Relaxation rate of a facilitated spin chain with a softened constraint

In equilibrium the sites of an infinite chain independently hold 0 or 1, with probabilities 9/25 and 16/25. Site i is redrawn at rate 1 if all of {i − 1, i + 1} are 1, and at rate 1/4 otherwise. Bound the generator's gap Δ.

All bounds are rounded outwards (lower ones down, upper ones up). The percentage width comes from the printed bounds, as does the percentage after “at least”, which is rounded down.

Minus the generator is H = Σhᵢ, where hᵢ = g(1 − average over site i), and the rate g depends on the context, which is written with a dot for that site. Comparison with independent sites gives Δ ≥ 1/4.

On 2 free sites (in parentheses) between fixed ones, the nonzero blocks of H are
0(00,01,10,11)0: [[32,−16,−16,0], [−9,25,0,−16], [−9,0,25,−16], [0,−9,−9,18]]/100, eigenvalues 0, 1/4 (×2), 1/2
0(00,01,10,11)1 (and 1 more with this spectrum): [[32,−16,−16,0], [−9,25,0,−16], [−9,0,73,−64], [0,−9,−36,45]]/100, characteristic polynomial x(4x − 1)(400x² − 600x + 173), eigenvalues 0, 1/4, (15 − 2√13)/20, (15 + 2√13)/20
1(00,01,10,11)1: [[32,−16,−16,0], [−9,73,0,−64], [−9,0,73,−64], [0,−36,−36,72]]/100, characteristic polynomial x(100x − 73)(100x² − 177x + 50), eigenvalues 0, 0.353, 73/100, 1.42

On 3 free sites, the slowest blocks of H are
0(000,001,010,011,100,101,110,111)0: [[48,−16,−16,0,−16,0,0,0], [−9,41,0,−16,0,−16,0,0], [−9,0,41,−16,0,0,−16,0], [0,−9,−9,34,0,0,0,−16], [−9,0,0,0,41,−16,−16,0], [0,−9,0,0,−9,82,0,−64], [0,0,−9,0,−9,0,34,−16], [0,0,0,−9,0,−36,−9,54]]/100, characteristic polynomial x(4x − 1)²(2x − 1)²(10000x³ − 22500x² + 14900x − 2859), eigenvalues 0, 1/4 (×2), 0.340, 1/2 (×2), 0.687, …
0(000,001,010,011,100,101,110,111)1 (and 1 more with this spectrum): [[48,−16,−16,0,−16,0,0,0], [−9,41,0,−16,0,−16,0,0], [−9,0,89,−64,0,0,−16,0], [0,−9,−36,61,0,0,0,−16], [−9,0,0,0,41,−16,−16,0], [0,−9,0,0,−9,82,0,−64], [0,0,−9,0,−9,0,82,−64], [0,0,0,−9,0,−36,−36,81]]/100, eigenvalues 0, 1/4, 0.332, 0.428, 0.610, …

A short certificate, checked exactly, is M = {h₁,h₂} + ΣᵢΣ_P aᵢ(P) g(P) Pᵢ ≥ 0, where h = Σg(P) P, with one projector P for each context:
context | g | a₁, a₂ | g − Σa
0·0 | 1/4 | −0.02, −0.02 | 0.29
0·1 | 1/4 | 0.03, −0.07 | 0.29
1·0 | 1/4 | −0.07, 0.03 | 0.29
1·1 | 1 | 0.4, 0.31 | 0.29
The anticommutators have total weight 1 at distance 1, as in H², and farther terms commute and have products ≥ 0. So the translates of M add up to at most H² − 0.29H, and Δ ≥ 0.29.

Upper bounds. A test function Σₓe^(ikx)uₓ gives Δ ≤ f/S, its Dirichlet form over its variance, per site. Below, [w] is 1 where the string w occurs and 0 elsewhere. For u = [00] at k = 0, f sums probability × rate × |change|² over one direction of each move that contributes: 0(1→0)0 1296/15625 × 9/100 × 4; 0(1→0)1 2304/15625 × 9/100 × 1; 1(1→0)0 2304/15625 × 9/100 × 1. S is the Fourier sum of the covariances at all distances, and both come from unrounded values. The best few distinct bounds from each length of string, with k the best multiple of π/2 or π/3 for each u:
u | mean | covariance at distance 0, 1, … | k | S | f | Δ ≤
[0] | 9/25 | 144/625 | 0 | 144/625 | 0.1284 | 0.558
[00] | 81/625 | 0.113, 0.0299 | 0 | 67392/390625 | 22032/390625 | 17/52
[11] | 256/625 | 0.242, 0.0944 | π | 0.05308 | 0.02654 | 1/2
[000] | 729/15625 | 0.0445, 0.0146, 0.00387 | 0 | 3977424/48828125 | 8564292/244140625 | 267/620
[001] | 0.0829 | 0.0761, −0.00688, −0.00688 | π/3 | 0.0761 | 0.0309 | 0.407
[1001] | 0.0531 | 0.0503, −0.00282, −0.00282, 0.00159 | 2π/3 | 0.05907 | 0.02733 | 0.463
[00001] | 0.0107 | 0.0106, −0.000116, −0.000116, −0.000116, … | 0 | 0.009710 | 0.005945 | 0.613
[000001] | 0.00387 | 0.00385, −0.0000150, −0.0000150, −0.0000150, … | 0 | 0.003705 | 0.002752 | 0.743
Optimizing u on 2, 3, 7, 9 sites (2, 4, 64, 256 parameters, 0.4 s) gives Δ ≤ 0.3149, 0.312920, 0.312896, 0.312896 at k = 0.

Lower bounds. Let εₘ be the least nonzero level of m consecutive terms with the worst fixed boundary. Terms more than 1 apart commute, so their products are ≥ 0, and ‖h‖ ≤ 1. Squaring the block and adding its translates, as Knabe did, then gives Δ ≥ (mεₘ − 1)/(m − 1). Gosset and Mozgunov's weights j(m + 1 − j) on the terms give (75/77)(ε₈ − 1/15) at m = 8. More flexibly, a semidefinite program makes Σᵢⱼhᵢhⱼ/(m − |i − j|) − γΣhᵢ/m + Y⊗1 − 1⊗Y ≥ 0 on the block, where Y acts on the excited states of m − 1 terms, within each class of strings that they connect. Over all translates Y cancels and only distant products are missing, so H² ≥ γH and Δ ≥ γ.
m | largest matrix | εₘ ≥ | that boundary | Knabe | Gosset–Mozgunov | unknowns in Y | γ | seconds
2 | 4 | 1/4 | 0…0 | none | none | 4 | 0.3069 | 0.01
3 | 8 | 1/4 | 0…0 | none | none | 24 | 0.312804 | 0.02
4 | 16 | 1/4 | 0…0 | none | 5/84 | 112 | 0.312889 | 0.03
5 | 32 | 1/4 | 0…0 | 1/16 | 0.117 | – | not run | <0.01
6 | 64 | 1/4 | 0…0 | 1/10 | 4/27 | – | not run | 0.01
7 | 128 | 0.249999 | 0…0 | 0.124 | 0.166 | – | not run | 0.03
8 | 256 | 0.249999 | 0…0 | 0.142 | 0.178 | – | not run | 0.1

What mattered at m = 4. Each version of that inequality is limited by a worst block state (uncertified), whose products at distance 0, 1, … add up to about the best γ, in units of its energy. With Y = 0 it has 50, ≈0, ≈0, 50% of its energy on successive terms (averaged over degenerate states), whereas Y forces equal shares.
version | % of its energy in the leading contexts | products by distance | γ
Y = 0 | 0·0: 36, 0·1: 32, 1·0: 32 | 0.250, ≈0, ≈0, ≈0 | 0.249
no products beyond distance 1 | 0·0: 34, 0·1: 31, 1·0: 31, 1·1: 4 | 0.282, 0.026 | 0.3081
full | 0·0: 41, 0·1: 27, 1·0: 27, 1·1: 5 | 0.283, 0.028, 0.002, ≈0 | 0.312889

So 0.312889 ≤ Δ ≤ 0.312896, a width of 0.0022% of the upper bound. The level ε₈ ≤ 0.250001, with 50, ≈0, ≈0, ≈0, ≈0, ≈0, ≈0, 50% of its energy on successive terms (averaged over its degenerate states), lies at least 20% below Δ: the ends put it inside the bulk gap.